Valence bonds for a Heisenberg magnet on the complete bipartite graph of 2 + 4 sites

Site i has spin sᵢ and spin vector Sᵢ (ħ = 1). Enclose the lowest level E₀ of total spin 0, for
  (a) H = S₁·S₃ + S₁·S₄ + S₁·S₅ + S₁·S₆ + S₂·S₃ + S₂·S₄ + S₂·S₅ + S₂·S₆, with all spins 1/2
  (b) H = S₁·S₃ + S₁·S₄ + 2S₁·S₅ + S₁·S₆ + S₂·S₃ + S₂·S₄ + 2S₂·S₅ + S₂·S₆, with all spins 1/2
  (c) H = S₁·S₃ + 2S₁·S₄ + 2S₁·S₅ + S₁·S₆ + S₂·S₃ + S₂·S₄ + 2S₂·S₅ + 2S₂·S₆, with all spins 1/2
  (d) H = 2S₁·S₃ + 2S₁·S₄ + 2S₁·S₅ + 2S₁·S₆ + S₂·S₃ + 2S₂·S₄ + 2S₂·S₅ + S₂·S₆, with all spins 1/2

Bounds, including those on percentages, are rounded outwards (lower ones down, upper ones up). Percentages come from the rounded numbers as printed.

(a) Let (i j) be the singlet ↑ᵢ↓ⱼ − ↓ᵢ↑ⱼ. A basis is a = (1 2)(3 4)(5 6), b = (1 6)(2 3)(4 5), c = (1 2)(3 6)(4 5), d = (1 4)(2 3)(5 6), e = (1 6)(2 5)(3 4). The operator Tᵢⱼ = ½ − 2Sᵢ·Sⱼ is 1 minus the swap, and crossed bonds reduce by (1 3)(2 4) = (1 2)(3 4) + (1 4)(2 3). It turns a, b, c, d, e into
  T₁₃: a + d, b + c, b + c, a + d, −a − b − c − d
  T₁₄: −d, −d, a + b + c + d + e, 2d, a + b + c + d + e
  T₁₅: a + e, b + d, −a − b − d − e, b + d, a + e
  T₁₆: −e, 2b, −b, −b, 2e
  T₂₃: −d, 2b, −b, 2d, −b
  T₂₄: a + d, b + e, −a − b − d − e, a + d, b + e
  T₂₅: −e, −e, a + b + c + d + e, a + b + c + d + e, 2e
  T₂₆: a + e, b + c, b + c, −a − b − c − e, a + e
Here H = 2 + K/2 with K = −T₁₃ − T₁₄ − T₁₅ − T₁₆ − T₂₃ − T₂₄ − T₂₅ − T₂₆, and
  Ka = −4a
  Kb = −8b − 2c
  Kc = −4c
  Kd = −2a − 8d
  Ke = −2a − 8e

The characteristic polynomial is x⁵ + 32x⁴ + 400x³ + 2432x² + 7168x + 8192 = (x + 4)²(x + 8)³. The lowest root is −8. Hence E₀ = −2. The best single pairing, (1 6)(2 5)(3 4), has −3/2, so resonance supplies about 25% of E₀. An eigenvector is 2b + c.

(b) Here H = 5/2 + K/2 with K = −T₁₃ − T₁₄ − 2T₁₅ − T₁₆ − T₂₃ − T₂₄ − 2T₂₅ − T₂₆, and
  Ka = −5a
  Kb = −9b − 2c − d + e
  Kc = −5c
  Kd = −3a − 2b − c − 10d − e
  Ke = −3a − 11e

The characteristic polynomial is x⁵ + 40x⁴ + 622x³ + 4688x² + 17105x + 24200 = (x + 5)²(x + 8)(x + 11)². The lowest root is −11. Hence E₀ = −3. The best single pairing, (1 6)(2 5)(3 4), has −9/4, so resonance supplies about 25% of E₀. An eigenvector is a + 2b + c + 2d.

(c) Here H = 3 + K/2 with K = −T₁₃ − 2T₁₄ − 2T₁₅ − T₁₆ − T₂₃ − T₂₄ − 2T₂₅ − 2T₂₆, and
  Ka = −6a + d − e
  Kb = −10b − 3c + e
  Kc = −a − 2b − 7c − d − e
  Kd = −2a − b − 12d
  Ke = −5a − b − c − d − 13e

The characteristic polynomial is x⁵ + 48x⁴ + 894x³ + 8040x² + 34781x + 57936 = (x² + 18x + 71)(x³ + 30x² + 283x + 816). At x = −13.63 − u, x³ + 30x² + 283x + 816 is −(u³ + 10.89u² + 22.5307u + 0.122…), which has no zero for u ≥ 0, and at x = −13.62 it has the other sign, about 0.10. The factor x² + 18x + 71 first vanishes at −9 − √10 ≈ −12.16. So the lowest root lies between −13.63 and −13.62. Hence −3.815 ≤ E₀ ≤ −3.81. The best single pairing, (1 5)(2 6)(3 4), has −3, so resonance supplies between 21% and 22% of E₀.

(d) Here H = 7/2 + K/2 with K = −2T₁₃ − 2T₁₄ − 2T₁₅ − 2T₁₆ − T₂₃ − 2T₂₄ − 2T₂₅ − T₂₆, and
  Ka = −7a − d + e
  Kb = −13b − 3c
  Kc = −7c
  Kd = −5a − b − c − 14d − e
  Ke = −3a − b − 15e

The characteristic polynomial is x⁵ + 56x⁴ + 1222x³ + 12936x² + 66201x + 131040 = (x + 7)(x + 13)(x + 15)(x² + 21x + 96). The factor x² + 21x + 96 first vanishes at −21/2 − √57/2 ≈ −14.27. The lowest root is −15. Hence E₀ = −4. The best single pairing, (1 6)(2 5)(3 4), has −3, so resonance supplies about 25% of E₀. An eigenvector is 2a + 2b + c + 2d + 2e.